Example 1. Bounding the vertical ionization energy: Ti(NO)F⁺ (quartet), in the valence orbitals of 6-31G

Ti(NO)F⁺, linear at the metal. Its nuclei are fixed at these points, in Å:
Ti 0 0 −0.425
N 0 0 1.315
O 0 0 2.485
F 0 0 −2.195
We keep 21 electrons in 18 localized ROHF/6-31G valence orbitals of the quartet, freeze 24 core electrons and leave out everything beyond the span of the intrinsic atomic orbitals (built on a minimal ANO-RCC basis, with no 4p shell on Ti). Filled in Hartree–Fock: 1 = σ(Ti–N), 2 = σ(Ti–F), 3 = σ(N–O), 4 = π(N–O), 5 = π′(N–O), 6 = sp(O), 7 = sp(F), 8 = px(F), 9 = py(F). Half filled: 10 = dδ(Ti), 11 = dxz(Ti) + p(N) − p(O), 12 = dyz(Ti) + p(N) − p(O). Empty: 13 = sd(Ti), 14 = dδ′(Ti), 15 = πy*(Ti–N), 16 = πx*(Ti–N), 17 = σ*(Ti–N), 18 = σ*(N–O).

H is the Hamiltonian in these orbitals, defined by its integrals rounded to doubles, and E(21) is its lowest quartet energy with 21 electrons and E(20) its lowest triplet energy with 20, in this finite basis and not the continuum. Energies are in millihartree, measured from the Hartree–Fock energy, rounded to −1076.74799 hartree. Hartree–Fock means the solution that our iterations reach, which need not be the lowest. Bounds are proved, rounding errors included, and other numbers are only computed. The bounds on each energy are rounded outwards, and their sums and differences come from the printed numbers. A solve can stop short of its optimum, usually by under 0.1 millihartree, so two solves of the same program can differ slightly. We want D = E(20) − E(21), and take the triplet for E(20) because small trial states put it below the quintet.

On the diagonal of the Fock matrix, the highest occupied orbitals are dxz(Ti) + p(N) − p(O)↑ at −674, dyz(Ti) + p(N) − p(O)↑ at −674 and π(N–O)↓ at −789, and the lowest empty ones are sd(Ti)↑ at −236, sd(Ti)↓ at −214 and dδ′(Ti)↑ at −153. For E(20), the part of Hartree–Fock below is played by a low determinant that we get from it by removing 11↑.

A lower bound L comes from a semidefinite program that writes H − L as a sum of squares, plus terms that vanish at this electron number and spin. The P, Q and G conditions supply the squares O†O in which O is a sum of terms a_p a_q (P), of terms a†_p a†_q (Q), or of terms a†_p a_q and a constant (G). The T2′ condition supplies (C + u)†(C + u) + (C + v)(C + v)†, whose three-body parts cancel. Here C is a sum of cubic terms a†_p a_q a_r, and u and v are sums of single annihilators. We take the state with S_z = S, and use the terms of T2′ that change S_z by ½. The dual program minimizes the energy over one- and two-electron density matrices that give the vanishing terms a zero mean and no allowed square a negative one. No real state need have these relaxed density matrices. A square's mean is a quadratic form in its coefficients, so each condition says that this form's matrix has no negative eigenvalue. To write it, we normal-order the terms with respect to Hartree–Fock, and count distinct products of spin-orbital operators as orthonormal.

Upper bounds come from selected-CI trial states. For each energy we try two or more choices of orbitals and starting point, suggested by a rough solve with T2′ in full, and keep the most promising.

Errors don't cancel when we bound each energy separately: a lower bound on D needs lower bounds on the energies that it adds and upper bounds on those that it subtracts. We first compute a series of bounds on each energy, from cheap to costly. To see which of them matter for D, we then start from the cheapest and bring in the others one at a time. Each step goes where the slack is, as judged from the bounds already in use. We estimate each energy as its trial state's plus the second-order perturbation correction, and a bound's slack as its distance from that estimate. If a lower bound passes the estimate, we measure the slack from that bound instead. Where a second-order correction has too many terms to sum, we estimate it from a random sample of them. Until the sign of D is proved, we aim to prove the sign of its present estimate. A lower bound is raised by allowing T2′ on more index triples pqr, with any u and v. Occupied means filled or half filled in Hartree–Fock. We give the lowest eigenvalue of that T2′ matrix at the previous lower bound's relaxed density matrices, in thousandths. A negative eigenvalue is a violation, and any above −0.05 is shown as 0.

We start with the smallest trial states, and the lower bounds from P, Q and G alone:
energy | determinants | in | upper bound | correction | estimate | lower bound
E(21) | 2,000 | localized orbitals | −136.89 | −7.25 | −144.14 | −187.73
E(20) | 1,000 | natural orbitals | 466.95 | −29.98 | 436.97 | 374.94
So D ≥ 374.94 + 136.89 = 511.83 and D ≤ 466.95 + 187.73 = 654.68, and we estimate D ≈ 581.11.

That already proves that removing an electron to leave a triplet costs energy. We go on to narrow the interval.

Step 1. The slack that we can reduce is 43.59 below E(21), 7.25 above E(21), 62.03 below E(20) and 29.98 above E(20).
We take the next lower bound on E(20), which allows T2′ on the 2178 triples with q and r occupied, where the lowest eigenvalue is −22.2. Then E(20) ≥ 387.59, which gains 12.65.
So D ≥ 387.59 + 136.89 = 524.48.

Step 2. The slack that we can reduce is 43.59 below E(21), 7.25 above E(21), 49.38 below E(20) and 29.98 above E(20).
We take the next lower bound on E(20), which allows T2′ on the 5489 triples with at least one index occupied, where the lowest eigenvalue is −67.4. Then E(20) ≥ 423.44, which gains 35.85.
So D ≥ 423.44 + 136.89 = 560.33.

Step 3. The slack that we can reduce is 43.59 below E(21), 7.25 above E(21), 13.53 below E(20) and 29.98 above E(20).
We take the next lower bound on E(21), which allows T2′ on the 2592 triples with q and r occupied, where the lowest eigenvalue is −22.8. Then E(21) ≥ −171.71, which gains 16.02.
So D ≤ 466.95 + 171.71 = 638.66.

Step 4. The slack that we can reduce is 27.57 below E(21), 7.25 above E(21), 13.53 below E(20) and 29.98 above E(20).
We take the next trial state for E(20), of about 5,000 determinants. Then E(20) ≤ 441.82, which gains 25.13, and the correction of −7.81 makes the estimate 434.01.
So D ≤ 441.82 + 171.71 = 613.53.

Step 5. The slack that we can reduce is 27.57 below E(21), 7.25 above E(21), 10.57 below E(20) and 7.81 above E(20).
We take the next lower bound on E(21), which allows T2′ on the 5616 triples with at least one index occupied, where the lowest eigenvalue is −36.2. Then E(21) ≥ −149.18, which gains 22.53.
So D ≤ 441.82 + 149.18 = 591.00.

Step 6. The slack that we can reduce is 5.04 below E(21), 7.25 above E(21), 10.57 below E(20) and 7.81 above E(20).
We take the next lower bound on E(20), which allows T2′ on all 5832 triples, where the lowest eigenvalue is −8.0. Then E(20) ≥ 428.16, which gains 4.72.
So D ≥ 428.16 + 136.89 = 565.05.

Step 7. The slack that we can reduce is 5.04 below E(21), 7.25 above E(21) and 7.81 above E(20).
We take the next trial state for E(20), of about 100,000 determinants. Then E(20) ≤ 434.15, which gains 7.67, and the correction of −0.73 makes the estimate 433.42.
So D ≤ 434.15 + 149.18 = 583.33.

Step 8. The slack that we can reduce is 5.04 below E(21), 7.25 above E(21) and 0.73 above E(20).
We take the next trial state for E(21), of about 10,000 determinants. Then E(21) ≤ −143.10, which gains 6.21, and the correction of −2.80 makes the estimate −145.90.
So D ≥ 428.16 + 143.10 = 571.26.

Step 9. The slack that we can reduce is 3.28 below E(21), 2.80 above E(21) and 0.73 above E(20).
We take the next lower bound on E(21), which allows T2′ on all 5832 triples, where the lowest eigenvalue is −4.5. Then E(21) ≥ −148.12, which gains 1.06.
So D ≤ 434.15 + 148.12 = 582.27.

Step 10. The slack that we can reduce is 2.80 above E(21) and 0.73 above E(20).
We take the next trial state for E(21), of about 50,000 determinants. Then E(21) ≤ −145.13, which gains 2.03, and the correction of −0.76 makes the estimate −145.89.
So D ≥ 428.16 + 145.13 = 573.29.

Step 11. The slack that we can reduce is 0.76 above E(21) and 0.73 above E(20).
We take the next trial state for E(21), of about 250,000 determinants. Then E(21) ≤ −145.75, which gains 0.62, and the correction of −0.14 makes the estimate −145.89.
So D ≥ 428.16 + 145.75 = 573.91.

Step 12. The slack that we can reduce is 0.14 above E(21) and 0.73 above E(20).
We take the next trial state for E(20), of about 500,000 determinants. Then E(20) ≤ 433.40, which gains 0.75, and the correction of −0.17 makes the estimate 433.23.
So D ≤ 433.40 + 148.12 = 581.52.

Step 13. The slack that we can reduce is 0.14 above E(21) and 0.17 above E(20).
We take the next trial state for E(20), of about 2.5 million determinants. Then E(20) ≤ 433.23, which gains 0.17, and the correction of −0.02 makes the estimate 433.21.
So D ≤ 433.23 + 148.12 = 581.35.

Step 14. The slack that we can reduce is 0.14 above E(21).
We take the next trial state for E(21), of about 1.2 million determinants. Then E(21) ≤ −145.88, which gains 0.13, and the correction of −0.01 makes the estimate −145.89.
So D ≥ 428.16 + 145.88 = 574.04.

In the end 574.04 ≤ D ≤ 581.35, which is about 15.62 to 15.82 eV. The estimated slack that remains is 7.28 in the lower bounds and 0.03 in the upper bounds.

From the best trial state for E(21) to that for E(20), the occupations that change most are dxz(Ti) + p(N) − p(O) by −0.84.

Example 2. Bounding the vertical ionization energy: the radical H₃O₃Si (SMILES O[Si](O)O), in STO-3G

The definitions and methods carry over from above, with every symbol now referring to this example.

The radical H₃O₃Si (SMILES O[Si](O)O, with its heavy atoms numbered from the left). Its nuclei are fixed at these points, in Å:
O1 0.223 0.835 1.28
Si −0.39 0.022 −0.013
O3 0.167 −1.507 0.127
O4 0.129 0.621 −1.433
H5 0.207 1.788 1.285
H6 0.273 −1.873 1
H7 0.836 0.172 −1.898
We keep 25 electrons in 19 localized ROHF/STO-3G orbitals of the doublet, and freeze 16 core electrons. Filled in Hartree–Fock: 1 = sp(O1), 2 = p(O1), 3 = σ(O1–Si), 4 = σ(O1–H5), 5 = σ(Si–O3), 6 = σ(Si–O4), 7 = sp(O3), 8 = p(O3), 9 = σ(O3–H6), 10 = sp(O4), 11 = p(O4), 12 = σ(O4–H7). Half filled: 13 = sp(Si). Empty: 14 = σ*(O1–Si), 15 = σ*(O1–H5), 16 = σ*(Si–O3), 17 = σ*(Si–O4), 18 = σ*(O3–H6), 19 = σ*(O4–H7).

H is the Hamiltonian in these orbitals, defined by its integrals rounded to doubles, and E(25) is its lowest doublet energy with 25 electrons and E(24) its lowest singlet energy with 24, in this finite basis and not the continuum. Energies are in millihartree, measured from the Hartree–Fock energy, rounded to −508.85641 hartree. We want D = E(24) − E(25), and take the singlet for E(24) because small trial states put it below the triplet.

On the diagonal of the Fock matrix, the highest occupied orbitals are sp(Si)↑ at −220, p(O4)↓ at −366 and p(O3)↓ at −368, and the lowest empty ones are sp(Si)↓ at 233, σ*(O1–Si)↑ at 579 and σ*(Si–O3)↑ at 590. For E(24), the part of Hartree–Fock below is played by a low determinant that we get from it by removing 13↑.

For a singlet we use the doublet part of T2′, in which C has spin ½, and otherwise its terms that change S_z by ½, in the state with S_z = S.

We start with the smallest trial states, and the lower bounds from P, Q and G alone:
energy | determinants | in | upper bound | correction | estimate | lower bound
E(25) | 2,000 | localized orbitals | −146.63 | −12.64 | −159.27 | −208.16
E(24) | 2,000 | localized orbitals | −5.60 | −23.65 | −29.25 | −103.96
So D ≥ −103.96 + 146.63 = 42.67 and D ≤ −5.60 + 208.16 = 202.56, and we estimate D ≈ 130.02.

That already proves that removing an electron to leave a singlet costs energy. We go on to narrow the interval.

Step 1. The slack that we can reduce is 48.89 below E(25), 12.64 above E(25), 74.71 below E(24) and 23.65 above E(24).
We take the next lower bound on E(24), which allows T2′ on the 4752 triples with at least two indices occupied, where the lowest eigenvalue is −29.3. Then E(24) ≥ −61.77, which gains 42.19.
So D ≥ −61.77 + 146.63 = 84.86.

Step 2. The slack that we can reduce is 48.89 below E(25), 12.64 above E(25), 32.52 below E(24) and 23.65 above E(24).
We take the next lower bound on E(25), which allows T2′ on the 5239 triples with at least two indices occupied, where the lowest eigenvalue is −25.3. Then E(25) ≥ −174.16, which gains 34.00.
So D ≤ −5.60 + 174.16 = 168.56.

Step 3. The slack that we can reduce is 14.89 below E(25), 12.64 above E(25), 32.52 below E(24) and 23.65 above E(24).
We take the next lower bound on E(24), which allows T2′ on the 5928 triples with q or r occupied, where the lowest eigenvalue is −8.5. Then E(24) ≥ −47.88, which gains 13.89.
So D ≥ −47.88 + 146.63 = 98.75.

Step 4. The slack that we can reduce is 14.89 below E(25), 12.64 above E(25), 18.63 below E(24) and 23.65 above E(24).
We take the next trial state for E(24), of about 20,000 determinants. Then E(24) ≤ −25.66, which gains 20.06, and the correction of −8.56 makes the estimate −34.22.
So D ≤ −25.66 + 174.16 = 148.50.

Step 5. The slack that we can reduce is 14.89 below E(25), 12.64 above E(25), 13.66 below E(24) and 8.56 above E(24).
We take the next lower bound on E(25), which allows T2′ on the 6175 triples with q or r occupied, where the lowest eigenvalue is −3.9. Then E(25) ≥ −168.07, which gains 6.09.
So D ≤ −25.66 + 168.07 = 142.41.

Step 6. The slack that we can reduce is 8.80 below E(25), 12.64 above E(25), 13.66 below E(24) and 8.56 above E(24).
We take the next lower bound on E(24), which allows T2′ on all 6859 triples, where the lowest eigenvalue is −4.6. Then E(24) ≥ −40.03, which gains 7.85.
So D ≥ −40.03 + 146.63 = 106.60.

Step 7. The slack that we can reduce is 8.80 below E(25), 12.64 above E(25) and 8.56 above E(24).
We take the next trial state for E(25), of about 10,000 determinants. Then E(25) ≤ −155.89, which gains 9.26, and the correction of −6.25 makes the estimate −162.14.
So D ≥ −40.03 + 155.89 = 115.86.

Step 8. The slack that we can reduce is 5.93 below E(25), 6.25 above E(25) and 8.56 above E(24).
We take the next trial state for E(24), of about 400,000 determinants. Then E(24) ≤ −35.39, which gains 9.73, and the correction of −1.42 makes the estimate −36.81.
So D ≤ −35.39 + 168.07 = 132.68.

Step 9. The slack that we can reduce is 5.93 below E(25), 6.25 above E(25) and 1.42 above E(24).
We take the next trial state for E(25), of about 200,000 determinants. Then E(25) ≤ −161.54, which gains 5.65, and the correction of −0.98 makes the estimate −162.52.
So D ≥ −40.03 + 161.54 = 121.51.

Step 10. The slack that we can reduce is 5.55 below E(25), 0.98 above E(25) and 1.42 above E(24).
We take the next lower bound on E(25), which allows T2′ on all 6859 triples, where the lowest eigenvalue is −1.3. Then E(25) ≥ −164.20, which gains 3.87.
So D ≤ −35.39 + 164.20 = 128.81.

Step 11. The slack that we can reduce is 0.98 above E(25) and 1.42 above E(24).
We take the next trial state for E(24), of about 1.5 million determinants. Then E(24) ≤ −36.52, which gains 1.13, and the correction of −0.48 makes the estimate −37.00.
So D ≤ −36.52 + 164.20 = 127.68.

Step 12. The slack that we can reduce is 0.98 above E(25).
We take the next trial state for E(25), of about 1 million determinants. Then E(25) ≤ −162.35, which gains 0.81, and the correction of −0.24 makes the estimate −162.59.
So D ≥ −40.03 + 162.35 = 122.32.

Step 13. The slack that we can reduce is 0.24 above E(25).
We take the next trial state for E(25), of about 1.6 million determinants. Then E(25) ≤ −162.45, which gains 0.10, and the correction of −0.16 makes the estimate −162.61.
So D ≥ −40.03 + 162.45 = 122.42.

In the end 122.42 ≤ D ≤ 127.68, which is about 3.33 to 3.47 eV. The estimated slack that remains is 4.62 in the lower bounds and 0.64 in the upper bounds.

From the best trial state for E(25) to that for E(24), the occupations that change most are sp(Si) by −0.79.

Example 3. Bounding the quartet–doublet gap: CoF(NH₃)⁺ with its Co–N bond stretched to 3.50 Å, in the valence orbitals of 6-31G

The definitions and methods carry over from above, with every symbol now referring to this example.

CoF(NH₃)⁺, linear at the metal, with its Co–N bond stretched from 2.00 to 3.50 Å. Its nuclei are fixed at these points, in Å:
Co 0 0.453 0
F 0 2.153 0
N 0 −3.047 0
H4 0.473 −3.429 0.819
H5 −0.946 −3.429 0
H6 0.473 −3.429 −0.819
We keep 23 electrons in 17 localized ROHF/6-31G valence orbitals of the quartet, freeze 22 core electrons and leave out everything beyond the span of the intrinsic atomic orbitals (built on a minimal ANO-RCC basis, with no 4p shell on Co). Filled in Hartree–Fock: 1 = dz²(Co), 2 = dxy(Co), 3 = s(F), 4 = py(F), 5 = pz(F), 6 = px(F), 7 = sp(N), 8 = σ(N–H4), 9 = σ(N–H5), 10 = σ(N–H6). Half filled: 11 = dxz(Co), 12 = dyz(Co), 13 = dx²−y²(Co). Empty: 14 = s(Co), 15 = σ*(N–H4), 16 = σ*(N–H5), 17 = σ*(N–H6).

H is the Hamiltonian in these orbitals, defined by its integrals rounded to doubles, and E(quartet) and E(doublet) are its lowest energies at those spins, in this finite basis and not the continuum. Energies are in millihartree, measured from the Hartree–Fock energy, rounded to −1536.56619 hartree. We want D = E(doublet) − E(quartet).

On the diagonal of the Fock matrix, the highest occupied orbitals are sp(N)↓ at −658, sp(N)↑ at −659 and px(F)↓ at −743, and the lowest empty ones are s(Co)↑ at −184, s(Co)↓ at −159 and dyz(Co)↓ at 46. For E(doublet), the part of Hartree–Fock below is played by a low determinant that we get from it by removing 6↑ and adding 14↓.

We take the state with S_z = S, and use the terms of T2′ that change S_z by ½.

We start with the smallest trial states, and the lower bounds from P, Q and G alone:
energy | determinants | in | upper bound | correction | estimate | lower bound
E(quartet) | 3,000 | natural orbitals | −73.97 | −2.01 | −75.98 | −91.63
E(doublet) | 996 | natural orbitals | 11.50 | −5.05 | 6.45 | −42.57
So D ≥ −42.57 + 73.97 = 31.40 and D ≤ 11.50 + 91.63 = 103.13, and we estimate D ≈ 82.43.

That already proves that the quartet lies below the doublet. We go on to narrow the interval.

Step 1. The slack that we can reduce is 15.65 below E(quartet), 2.01 above E(quartet), 49.02 below E(doublet) and 5.05 above E(doublet).
We take the next lower bound on E(doublet), which allows T2′ on the 4508 triples with at least two indices occupied, where the lowest eigenvalue is −179.8. Then E(doublet) ≥ −1.29, which gains 41.28.
So D ≥ −1.29 + 73.97 = 72.68.

Step 2. The slack that we can reduce is 15.65 below E(quartet), 2.01 above E(quartet), 7.74 below E(doublet) and 5.05 above E(doublet).
We take the next lower bound on E(quartet), which allows T2′ on the 4225 triples with at least two indices occupied, where the lowest eigenvalue is −21.0. Then E(quartet) ≥ −78.18, which gains 13.45.
So D ≤ 11.50 + 78.18 = 89.68.

Step 3. The slack that we can reduce is 2.20 below E(quartet), 2.01 above E(quartet), 7.74 below E(doublet) and 5.05 above E(doublet).
We take the next lower bound on E(doublet), which allows T2′ on the 4760 triples with q or r occupied, where the lowest eigenvalue is −3.1. Then E(doublet) ≥ 0.67, which gains 1.96.
So D ≥ 0.67 + 73.97 = 74.64.

Step 4. The slack that we can reduce is 2.20 below E(quartet), 2.01 above E(quartet), 5.78 below E(doublet) and 5.05 above E(doublet).
We take the next lower bound on E(doublet), which allows T2′ on all 4913 triples, where the lowest eigenvalue is −0.8. Then E(doublet) ≥ 1.78, which gains 1.11.
So D ≥ 1.78 + 73.97 = 75.75.

Step 5. The slack that we can reduce is 2.20 below E(quartet), 2.01 above E(quartet) and 5.05 above E(doublet).
We take the next trial state for E(doublet), of about 9,900 determinants. Then E(doublet) ≤ 6.52, which gains 4.98, and the correction of −0.40 makes the estimate 6.12.
So D ≤ 6.52 + 78.18 = 84.70.

Step 6. The slack that we can reduce is 2.20 below E(quartet), 2.01 above E(quartet) and 0.40 above E(doublet).
We take the next lower bound on E(quartet), which allows T2′ on the 4641 triples with q or r occupied, where the lowest eigenvalue is −1.2. Then E(quartet) ≥ −76.83, which gains 1.35.
So D ≤ 6.52 + 76.83 = 83.35.

Step 7. The slack that we can reduce is 0.85 below E(quartet), 2.01 above E(quartet) and 0.40 above E(doublet).
We take the next trial state for E(quartet), of about 60,000 determinants. Then E(quartet) ≤ −75.90, which gains 1.93, and the correction of −0.03 makes the estimate −75.93.
So D ≥ 1.78 + 75.90 = 77.68.

Step 8. The slack that we can reduce is 0.90 below E(quartet) and 0.40 above E(doublet).
We take the next lower bound on E(quartet), which allows T2′ on all 4913 triples, where the lowest eigenvalue is −0.4. Then E(quartet) ≥ −76.25, which gains 0.58.
So D ≤ 6.52 + 76.25 = 82.77.

Step 9. The slack that we can reduce is 0.40 above E(doublet).
We take the next trial state for E(doublet), of about 50,000 determinants. Then E(doublet) ≤ 6.17, which gains 0.35, and the correction of −0.06 makes the estimate 6.11.
So D ≤ 6.17 + 76.25 = 82.42.

In the end 77.68 ≤ D ≤ 82.42, which is about 2.11 to 2.24 eV. The estimated slack that remains is 4.65 in the lower bounds and 0.09 in the upper bounds.

From the best trial state for E(quartet) to that for E(doublet), the occupations that change most are dyz(Co) by +0.49, dx²−y²(Co) by −0.46, dxz(Co) by −0.20 and dxy(Co) by +0.16.